The Ising ferromagnet in a field on a three-dimensional net with coordination 4 and 6, from its Lee–Yang zeros

The infinite net has sites A and B in each cell (r₁,r₂,r₃). The bonds are A–B, A–B(1,0,0), A–B(0,−1,0), A–B(0,0,−1), B–B(0,1,0) and their translates, where a bare letter means cell 0. Relative to all spins up, each bond of unlike spins has weight u = e^(−2βJ) = 2/3, and each down spin z = e^(−2βh) = 2/3. Bound p = lim (ln Z)/N per site.

Bounds, including that on the zeros' angle, are rounded outwards (lower ones down, upper ones up). Gaps come from the printed numbers.

By Lee and Yang all zeros lie at z = e^(iθ), so p is the mean of g(x) = ½ ln(1/9 + (2/3)x) over x = 2 − 2cos θ in [0, 4], and g's derivatives alternate in sign. The cluster expansion p = Σ bₖzᵏ gives cₖ = ⟨cos kθ⟩ = −k bₖ, and then ⟨x⟩ = 2 − 2c₁, ⟨x²⟩ = 6 − 8c₁ + 2c₂, and so on.

A cell has one site of coordination 4 and one site of coordination 6, five bonds, one triangle and no four-rings. Expanding the density of down spins on Weitz's tree of self-avoiding walks gives, per cell of two sites:
2b₁ = u⁴ + u⁶, so c₁ = −104/729
2b₂ = (7/2)u⁸ − 3u¹⁰ − (3/2)u¹², so c₂ ≈ −0.07298
2b₃ = 7u¹⁰ − (14/3)u¹² − 18u¹⁴ + 13u¹⁶ + (10/3)u¹⁸, so c₃ ≈ −0.06872
2b₄ = 10u¹² + 18u¹⁴ − (497/4)u¹⁶ + 95u¹⁸ + (133/2)u²⁰ − 57u²² − (35/4)u²⁴, so c₄ ≈ −0.05142
2b₅ = 17u¹⁴ + 89u¹⁶ − 410u¹⁸ + (191/5)u²⁰ + 1099u²² − 942u²⁴ − 163u²⁶ + 247u²⁸ + (126/5)u³⁰, so c₅ ≈ −0.04363
2b₆ = 30u¹⁶ + 273u¹⁸ − (1723/2)u²⁰ − 2030u²² + (24272/3)u²⁴ − 4938u²⁶ − 6228u²⁸ + 6888u³⁰ − (179/2)u³² − 1058u³⁴ − 77u³⁶, so c₆ ≈ −0.03524
The next cₖ are about −0.0304, −0.0253, −0.0212.

For k = 0, 1, …, the moments mₖ = ⟨xᵏ⟩ begin 1, 1666/729, 1239202/177147, then about 23.5415, 82.8879, 299.646. The means of (4 − x)xᵏ begin 1250/729, 380150/177147, then about 4.43980, 11.2782, 31.9053. These means, and the rules and series below, use the unrounded cₖ.

A Gauss, Radau or Lobatto rule replaces the spectrum by a few weighted nodes with the same moments up to order K, fixing none, one or both ends of x's range as nodes. The others are the roots of a polynomial that is orthogonal under the weight which vanishes at those ends. The rule integrates a Hermite interpolant of g, whose remainder has one sign, so rules with a node at 0 give lower bounds and the others upper bounds.
K = 1: Lobatto gives (625/1458) g(0) + (833/1458) g(4) ≈ −0.47094 + 0.29185, so p ≥ −0.180.
   Gauss gives g(1666/729), so p ≤ 0.246.
K = 2: Radau gives 0.2534 g(0) + 0.7466 g(3.061) ≈ −0.2784 + 0.2861, so p ≥ 0.007.
   Radau gives 0.6239 g(1.252) + 0.3761 g(4) ≈ −0.017 + 0.192, so p ≤ 0.175.
K = 3: Lobatto gives 0.16936 g(0) + 0.53713 g(2.0689) + 0.29351 g(4) ≈ −0.186 + 0.107 + 0.150, so p ≥ 0.071.
   Gauss, from the roots of x² − 4.2620x + 2.7447, gives 0.4424 g(0.7907) + 0.5576 g(3.471) ≈ −0.099 + 0.247, so p ≤ 0.148.
K = 4: Radau, from the roots of x² − 5.086x + 5.267, gives 0.1213 g(0) + 0.4161 g(1.448) + 0.4626 g(3.638) ≈ −0.133 + 0.015 + 0.215, so p ≥ 0.097.
   Radau, from the roots of x² − 3.2619x + 1.4931, gives 0.33586 g(0.5507) + 0.43157 g(2.711) + 0.23257 g(4) ≈ −0.124 + 0.141 + 0.119, so p ≤ 0.136.

Gaps are relative to the last row's midpoint, p ≈ 0.123.
K | p ≥ | p ≤ | gap/p
5 | 0.109 | 0.130 | 17%
6 | 0.115 | 0.127 | 9.8%
7 | 0.1187 | 0.1250 | 5.1%
8 | 0.1204 | 0.1241 | 3.0%
9 | 0.1214 | 0.1236 | 1.8%
These rules and 9 exact moments took 4 s. Up to K = 1 the lower rules don't beat the trivial p ≥ 0. The cluster expansion begins with about 0.09511 + 0.01622 + 0.006787 + 0.002539 ≈ 0.1207. Over a range of z, until the bounds grow wide, K = 8 gives:
z | p ≥ | p ≤
1/10 | 0.014655 | 0.014656
1/4 | 0.038363 | 0.038365
1/2 | 0.08435 | 0.08466
2/3 | 0.1204 | 0.1241
3/4 | 0.1391 | 0.1484

The magnetization is M = ⟨(5/9)/(1/9 + (2/3)x)⟩. That function's derivatives have the opposite signs, so the K = 9 rules swap sides and give 0.646 ≤ M ≤ 0.685. The lowest node of the upper rule for p, x = 0.186, proves that zeros come within 0.435 radians of z = 1.